How densely can bosons fill a Landau level with some angular momenta forbidden?

Bosons with three flavours occupy one Landau level of the infinite plane, with magnetic length 1, and m is a pair's relative angular momentum. We bound the greatest filling ν, in particles per flux quantum, at which (a) no pair has m = 0 or 2; (b) no pair has m = 0, 2 or 3; (c) no pair has m = 0, 2, 3 or 4.

Ceilings on ν are rounded up, and ratios come from the printed numbers.

The guiding centres Rⱼ have a structure factor s = ⟨|Σⱼ exp(ik·Rⱼ)|²⟩/N ≥ 0, averaged over angles and without the mean density's peak. Write x = k² and [f] = ∫s f exp(−x/2) dx. A particle has on average aₘ = 2ν − 2(−1)ᵐ + [Lₘ] ≥ 0 partners of relative angular momentum m, with Laguerre's Lₘ(x). Swapping a pair's flavours gives (−1)ᵐ, so the SU(3) generators' structure factor, also nonnegative, has moments [Lₘ]′ = 16/3 + (2/3)aₘ for even m and −16/3 − (4/3)aₘ for odd m. A nonnegative function has a nonnegative moment, and adding amplitudes until only ν is left caps ν. Interval arithmetic proves each inequality for all x ≥ 0.

(a) a₀ = a₂ = 0. Halperin's state, with powers 4 (like) and 3 (unlike), reaches ν = 3/10.
W = (791/1500)L₀ + 0.164L₁ + 0.287L₂ + (49/750)L₃ − 0.02L₄ − (7/375)L₅ − 0.004L₆ − (1/750)L₇ = 2999/3000 − (1091/1500)x + (53/600)x²/2 + 0.328x³/6 − 0.22x⁴/24 + (53/750)x⁵/120 − (1/75)x⁶/720 + (1/750)x⁷/5040 ≥ 0
Y = 0.202L₀ + 0.123L₁ + 0.084L₂ + 0.049L₃ + 0.03L₄ + 0.013L₅ + 0.006L₆ − 0.001L₇ = 0.506 − 0.652x + 0.61x²/2 − 0.384x³/6 + 0.15x⁴/24 − 0.028x⁵/120 − 0.001x⁶/720 + 0.001x⁷/5040 ≥ 0

x | 0.5 | 1 | 2.2 | 2.4 | 4 | 7.1 | 10 | 15.5
W | 0.653 | 0.363 | 0.009 | 0.004 | 0.481 | 2.827 | 4.159 | 1.726
Y | 0.249 | 0.101 | 0.001 | 0.002 | 0.041 | 0.021 | 0.248 | 0.732

So 0 ≤ [W] + [Y]′ + 0.036a₅ = 1.898 − (2999/1500)ν, and ν ≤ 0.9494.

(b) a₀ = a₂ = a₃ = 0. Laughlin's Π(zᵢ − zⱼ)⁴, in one flavour, reaches ν = 1/4.
W = 0.48L₀ + 0.4L₂ + 0.15L₃ − 0.02L₅ = 1.01 − 1.15x + 0.65x²/2 + 0.05x³/6 − 0.1x⁴/24 + 0.02x⁵/120 ≥ 0

x | 0.5 | 1 | 1.8 | 2.9 | 4 | 7 | 9.9 | 14.8
W | 0.517 | 0.189 | 0.001 | 0.351 | 1.247 | 4.540 | 5.389 | 0.629

So 0 ≤ [W] + 0.02a₅ = 1.5 − 2.02ν, and ν ≤ 0.7426.

(c) a₀ = a₂ = a₃ = a₄ = 0. Halperin's state, with powers 6 (like) and 5 (unlike), reaches ν = 3/16.
W = 0.42L₀ + 0.27L₂ + 0.21L₃ + 0.11L₄ = 1.01 − 1.61x + 1.56x²/2 − 0.65x³/6 + 0.11x⁴/24 ≥ 0

x | 0.5 | 1 | 1.4 | 1.8 | 4 | 7 | 10.6 | 15
W | 0.387 | 0.076 | 0.005 | 0.056 | 1.290 | 1.806 | 0.422 | 18.77

So 0 ≤ [W] = 1.18 − 2.02ν, and ν ≤ 0.5842.

Optimized ceilings on ν follow, first from the pair constraints up to a given m, and last with one group of them left out.

Constraints | (a) | (b) | (c) | Time
m ≤ 2 | 1.0001 | – | – | <0.01 s
m ≤ 3 | 1.0001 | 1.0001 | – | 0.01 s
m ≤ 4 | – | – | 0.5734 | 0.03 s
m ≤ 5 | 1.0001 | 0.7384 | 0.5734 | 0.04 s
m ≤ 7 | 0.9174 | 0.7306 | 0.5675 | 0.07 s
m ≤ 11 | 0.8659 | 0.7256 | 0.5625 | 0.1 s
m ≤ 15 | 0.8595 | 0.7253 | 0.5497 | 0.1 s
m ≤ 19 | 0.8579 | 0.7248 | 0.5462 | 0.2 s
m ≤ 19 without aₘ ≥ 0 | 0.9627 | 0.7937 | 0.5721 | –
m ≤ 19 without the flavour channel | 1.0001 | 0.7248 | 0.5672 | –

So the greatest filling lies (a) between 3/10 and 0.8579, a ratio of 2.86; (b) between 1/4 and 0.7248, a ratio of 2.90; (c) between 3/16 and 0.5462, a ratio of 2.91. With pair constraints alone, the relaxations' optima begin with these uncertified amplitudes, where 0 means under 0.0005:

m | 0 | 1 | 2 | 3 | 4 | 5 | 6 | 7 | 8 | 9
(a) aₘ | 0 | 3.27 | 0 | 1.90 | 3.40 | 0 | 3.07 | 0 | 5.40 | 0
(b) aₘ | 0 | 2.84 | 0 | 0 | 4.56 | 0 | 0 | 2.72 | 5.03 | 0
(c) aₘ | 0 | 2.24 | 0 | 0 | 0 | 3.18 | 1.65 | 0 | 0.87 | 0